A particle in an octomino

· · · A B
C D E F ·
G · H · ·

A to H are unit squares. Bound the lowest eigenvalue λ of the continuum −∇² in the lettered region, with ψ = 0 on its walls. Is the five-point finite-difference eigenvalue a bound here?

Bounds are rounded outwards (lower ones down, upper ones up). Gaps and percentages come from the printed bounds.

Enlarging the region lowers λ, so the enclosing 5×3 box gives λ ≥ π²(1/25 + 1/9) ≥ 1.491. Rounding it into a disc of the same area 8 also lowers it (Faber–Krahn), so λ ≥ 2.4048²π/8 ≥ 2.271. Along a wall-to-wall chord of length ℓ, the kinetic energy is at least π²/ℓ² per unit probability. Summed over the axis-parallel chords through a point, 1/ℓ² is 1/16 + 1/4 = 5/16 in C, E and F; 1/4 + 1/4 = 1/2 in A; 1/16 + 1 = 17/16 in D; 1/4 + 1 = 5/4 in B, G and H. So λ ≥ 5π²/16 ≥ 3.084.

The inscribed 4×1 rectangle CDEF gives λ ≤ 17π²/16 ≤ 10.49. A better trial state mixes the normalized ground states of four rectangles, each extended by zero: u₁ on CDEF (4×1, level 10.49), u₂ on AF (1×2, level 12.34), u₃ on CG (1×2, level 12.34) and u₄ on EH (1×2, level 12.34). Where they overlap, (∫uᵢuⱼ, ∫∇uᵢ·∇uⱼ) is (0.144, 0.445) for u₁u₂ and u₁u₃; (0.347, 1.08) for u₁u₄. These are rounded to the safe side, and ψ = 5u₁ + u₂ + u₃ + 3u₄ has ∫ψ² ≥ 49.29 and ∫|∇ψ|² ≤ 439.29, so λ ≤ 8.913.

Hersch's method gives each shared edge its own number p, and adds p∫ψ² over that edge to the energy on one side and −p∫ψ² on the other, which changes nothing in total. Each square then separates into intervals with these Robin coefficients at their ends (∞ at walls), and λ is at least the lowest square's level. The table gives each interval's two coefficients and its ground state, with rounded constants and coordinates measured within the square, and adds up the exact levels, each rounded down.

square | x ends: ground state | y ends: ground state | level ≥
A | (∞, 2): sin(2.29x) | (−0.6, ∞): sin(1.05(1−y)) | 5.23 + 1.10 = 6.33
B | (−2, ∞): sinh(1.92(1−x)) | (∞, ∞): sin(πy) | −3.67 + 9.86 = 6.19
C | (∞, −0.6): sin(1.05x) | (2, ∞): sin(2.29(1−y)) | 1.10 + 5.23 = 6.33
D | (0.6, −1.8): cosh(1.85x + 0.34) | (∞, ∞): sin(πy) | −3.41 + 9.86 = 6.45
E | (1.8, −0.1): sin(0.973x + 0.50) | (2, ∞): sin(2.29(1−y)) | 0.94 + 5.23 = 6.17
F | (0.1, ∞): sin(1.63(1−x)) | (∞, 0.6): sin(1.88y) | 2.66 + 3.53 = 6.19
G | (∞, ∞): sin(πx) | (∞, −2): sinh(1.92y) | 9.86 − 3.67 = 6.19
H | (∞, ∞): sin(πx) | (∞, −2): sinh(1.92y) | 9.86 − 3.67 = 6.19

Hence λ ≥ 6.17, set by E. Subdividing tightens this. Each row below uses the optimal p on its grid for the lower bound, and Rayleigh–Ritz with piecewise biquadratic functions for the upper one. Graded parts grow as 1:3:5:… from both ends.

parts per side | numbers p | functions | lower | upper | gap/upper | time
1 | 7 | 15 | 6.22 | 7.83 | 21% | 7 ms
2 equal | 46 | 93 | 6.81 | 7.71 | 12% | 10 ms
4 equal | 220 | 441 | 7.21 | 7.63 | 5.5% | 30 ms
8 equal | 952 | 1905 | 7.41 | 7.60 | 2.5% | 0.1 s
8 graded | 952 | 1905 | 7.491 | 7.583 | 1.2% | 0.1 s
16 graded | 3952 | 7905 | 7.553 | 7.580 | 0.36% | 0.4 s

The certificate's 6.17 closes 69% of the gap between the chords' 3.084 and the upper bound 7.580.

On a box, the five-point Laplacian always underestimates λ. On this region it gives, in floating point:

spacing | inner points | eigenvalue | verdict
1/2 | 15 | 7.646 | too high
1/3 | 46 | 7.852 | too high
1/4 | 93 | 7.837 | too high
1/6 | 235 | 7.770 | too high
1/8 | 441 | 7.723 | too high
1/12 | 1045 | 7.671 | too high
1/16 | 1905 | 7.645 | too high
1/24 | 4393 | 7.620 | too high

So it is not a lower bound here.